Zero-point isotope shift between ⁸⁵Rb²⁸Si and ⁸⁵Rb²⁹Si

The ⁴Σ⁻ state of ⁸⁵Rb²⁸Si, not rotating and with electron spin ignored, is modelled in cm⁻¹ on the whole line by

H = −0.692858 d²/dx² + V, V = 11290y² − 200y³ + 800y⁴ − 200y⁵, y = 1 − e⁻ˣ < 1.

Here x = 0.93(r − 3.215) for a bond length r in Å, and the reduced mass 21.0435 u gives the kinetic coefficient K = 0.692858. V was fitted to CCSD(T)/def2-TZVPP energies from 2.90 to 3.80 Å (rms error 1 cm⁻¹ about its unrounded minimum) and made to keep a single well outside that range; the rounded numbers define H.

For ⁸⁵Rb²⁹Si (reduced mass 21.604 u) V is the same and K = 0.674883. With E(K) the lowest eigenvalue, bound Δ = E(0.692858) − E(0.674883), and the rms spread of r in ⁸⁵Rb²⁸Si. All claims are about this model, not about experiment.

Bounds, including derived ones and any figure marked "at least", are rounded outwards (lower ones down, upper ones up). Percentages of Δ come from the printed bounds, and ⟨V⟩ is the printed upper bound less the kinetic energy.

Sturm's theorem gives V ≥ 11282(y − 3×10⁻⁵)² − 0.009, a Morse curve, so at each K used below

E(K) ≥ 0.99997√(11282K) − K/4 − 0.009.

This is 88.2279 for ⁸⁵Rb²⁸Si and 87.0780 for ⁸⁵Rb²⁹Si. The state exp(−px − be⁻ˣ) has kinetic energy Kp/2. For ⁸⁵Rb²⁸Si, p = 127.29 and b = 127.8 give 44.096947 and ⟨V⟩ ≈ 44.207555, so E ≤ 88.304502, with energy variance 0.02598. For ⁸⁵Rb²⁹Si, p = 128.99 and b = 129.5 give 43.526579 and ⟨V⟩ ≈ 43.626745, so E ≤ 87.153324, with energy variance 0.02552. From V ≥ 11300y² − 1, the next levels are at least 262.8 and 259.4. Temple's inequality subtracts 0.02598/174.50 and 0.02552/172.25, leaving the lower bounds 88.304352 and 87.153175.

Subtracting gives 1.07 ≤ Δ ≤ 1.23 with the Morse bound. But H is linear in K, so E(K) is concave, and the slope Δ/0.017975 lies between those of chords reaching a distance h further out on either side, to fictitious masses. Errors in E are then multiplied by 0.017975/h, while curvature costs more as h grows. With h = 0.1, the Morse formula gives E(0.792858) ≥ 94.368 and E(0.574883) ≥ 80.3795, so

(94.368 − 88.304502)/0.1 ≤ Δ/0.017975 ≤ (87.153324 − 80.3795)/0.1, or 1.08 ≤ Δ ≤ 1.22.

The table repeats this with three grades of bound on E, each also calculated at the fictitious masses. The last multiplies the trial state by a sextic in y (7 ms per mass), which gives [88.3044462, 88.3044463] and [87.1532675, 87.1532676] for the two real ones.

Δ from | Morse | Temple | Temple, 7 functions
subtraction | [1.07, 1.23] | [1.15102, 1.15133] | [1.1511786, 1.1511788]
h = 0.3 | [1.03, 1.34] | [1.04, 1.33] | [1.04, 1.33]
h = 0.1 | [1.08, 1.22] | [1.10, 1.21] | [1.10, 1.21]
h = 0.03 | [1.08, 1.22] | [1.131, 1.173] | [1.131, 1.173]
h = 0.007 | [0.94, 1.36] | [1.140, 1.163] | [1.140, 1.162]
h = 0.001 | [−0.3, 2.6] | [1.140, 1.163] | [1.143, 1.160]

With the Morse bound, chords at h = 0.1 narrow the width from 14% of Δ to 12%. With Temple's, subtraction (0.027% of Δ) beats the best chords (2.0%, at h = 0.007). With 7 functions, subtraction (1.7×10⁻⁵% of Δ) beats the best chords (1.5%, at h = 0.001). The table's best ends give 1.1511786 ≤ Δ ≤ 1.1511788 cm⁻¹. The harmonic rule √11290·(√0.692858 − √0.674883) = 1.154804 is too high by at least 0.0036; less the Morse term 0.017975/4 it is 1.150310, too low by at least 0.00086.

The slope dE/dK is ⟨−d²/dx²⟩. Chords to K = 0.692858 ± 0.0007, with 11 functions, put it between 63.607 and 63.641, so Heisenberg's inequality gives Var x ≥ 1/(4·63.641). In the other direction, the sum rule Σₙ(Eₙ − E₀)|x₀ₙ|² = 0.692858 gives Var x ≤ 0.692858/(E₁ − E₀). From V ≥ 11300y² − 1, E₂ ≥ 437, and Lehmann's method with 10 functions proves E₁ − E₀ ≥ 175.61. Dividing by the scale 0.93 Å⁻¹, the rms spread of r in ⁸⁵Rb²⁸Si lies in [6.739, 6.755] pm. A grid solution has 6.747 pm, with 0.41% of the sum rule beyond n = 1 (both uncertified). The harmonic value 6.72961 pm is too low by at least 0.0093 pm.

Gaps and ratios use the printed bounds unless stated. Intermediate decimals and uncertified values are each rounded from full precision.